Three electrons in a quartic double well, in one dimension

Three electrons (ħ = m = 1) move in the continuum on the whole line, in the potential v(x) = 0.05x⁴ − 0.2x². They have the softened Coulomb repulsion w(r) = 1/√(r² + 0.25). E is the lowest doublet, and E′ the lowest quartet.

Bounds, including those on v, orbital energies and Onsager's cost, are rounded outwards (lower ones down, upper ones up). Gaps and the percentage recovered come from the printed numbers.

Cutting the line at ±5 with Neumann conditions can only lower E, and v ≥ 26.250 outside. With one, two or three electrons out there, their repulsion dropped and the rest bounded as below, the energy is at least 0.852 + 26.250 = 27.102, 0.051 + 2 × 26.250 = 52.551 or 3 × 26.250 = 78.750. So a lower bound for |x| < 5 holds on the whole line, up to 27.102.

Inside the cuts, orbitals 1 to 5 have energies of at least 0.051, 0.437, 1.156, 1.992, 2.941. Dropping w gives E ≥ 2 × 0.051 + 0.437 = 0.539.

Onsager: w is positive definite, so the three electrons with countercharges 0.8, 0.9 and 0.8 at −1.75, 0 and 1.75 have energy ≥ 0, self-terms included. In place of their repulsion, v gains 0.8w(|x + 1.75|) + 0.9w(|x|) + 0.8w(|x − 1.75|), at a cost of ½(3 + 0.8² + 0.9² + 0.8²)w(0) + 1.44w(1.75) + 0.64w(3.5) ≤ 6.063. The new levels inside the cuts give E ≥ 2 × 2.217 + 2.468 − 6.063 = 0.839, recovering 14% of w's effect (about 2.07).

A preliminary trial state gives E ≤ 2.61. Bazley's inequality w ≥ P[P(w + c)⁻¹P]⁻¹P − c holds for any projection P and shift c > 0. If P keeps the orbital products with energy under the cutoff 2.61 + 3c, all others stay at or above 2.61, and a finite matrix gives the bound. Projected singly, the pairs in the orbitals (1,1,2), even or odd under exchange, would trade means for harmonic means:
pair | number | ⟨w⟩ | 1/⟨1/(w + 0.1)⟩ − 0.1
(1,1) even | 1 | 0.970 | 0.731
(1,2) odd | 1.5 | 0.821 − 0.331 ≈ 0.490 | 0.428
(1,2) even | 0.5 | 0.821 + 0.331 ≈ 1.152 | 0.929
First order is about 0.539 + 0.970 + 1.5 × 0.490 + 0.5 × 1.152 ≈ 2.820. The cutoff 2.91 keeps twelve doublets and gives 2.543. The best trial state's main configurations in the first eight orbitals have these uncertified weights.
orbitals | energy | in that matrix's lowest state | in the best trial state
(1,1,2) | 2 × 0.051 + 0.437 = 0.539 | 0.8958 | 0.8708
(1,2,3) | 0.051 + 0.437 + 1.156 = 1.644 | 0.0779 | 0.0840
(1,1,4) | 2 × 0.051 + 1.992 = 2.094 | 0.0189 | 0.0243
(2,3,3) | 0.437 + 2 × 1.156 = 2.749 | 0.0068 | 0.0098
(1,2,5) | 0.051 + 0.437 + 2.941 = 3.429 | left out | 0.0033
(1,3,4) | 0.051 + 1.156 + 1.992 = 3.199 | left out | 0.0031
(2,4,4) | 0.437 + 2 × 1.992 = 4.421 | left out | 0.0011
all others | – | 0.0006 | 0.0036

Rayleigh–Ritz with walls at ±5 gives upper bounds, and gaps are relative to w's effect, 2.07.
c | cutoff | Neumann states | lower | upper | gap | time
0.1 | 2.91 | 12 | 2.543 | 2.637 | 4.5% | 20 ms
0.7 | 4.71 | 30 | 2.590 | 2.611 | 1.0% | 30 ms
2 | 8.61 | 98 | 2.6020 | 2.6056 | 0.17% | 30 ms
5 | 17.61 | 418 | 2.60432 | 2.60472 | 0.019% | 0.099 s
10 | 32.61 | 1562 | 2.604576 | 2.604616 | 0.0019% | 1.3 s
At the fixed cutoff 17.61, c = 0.25 gives 2.60287, c = 2.5 gives 2.60405, c = 5 gives 2.60432 and c = 5.5 gives only the omitted states' 17.61 − 3 × 5.5 = 1.11. Altogether 2.604576 ≤ E ≤ 2.604616.

The same method encloses the other state.
state | bound without w (inside the cuts) | main orbitals and weight | lower | upper | minus E
lowest quartet | 1.644 | (1,2,3), 97% | 3.1967258 | 3.1967325 | [0.5921098, 0.5921565]

Other repulsions give:
w | E | E′ − E
0.1/√(r² + 0.25) | [0.76640, 0.76642] | [1.04071, 1.04074]
0.25/√(r² + 0.25) | [1.09595, 1.09598] | [0.94999, 0.95004]
0.5/√(r² + 0.25) | [1.62301, 1.62321] | [0.81407, 0.81430]
1.5/√(r² + 0.25) | [3.50302, 3.50341] | [0.42524, 0.42574]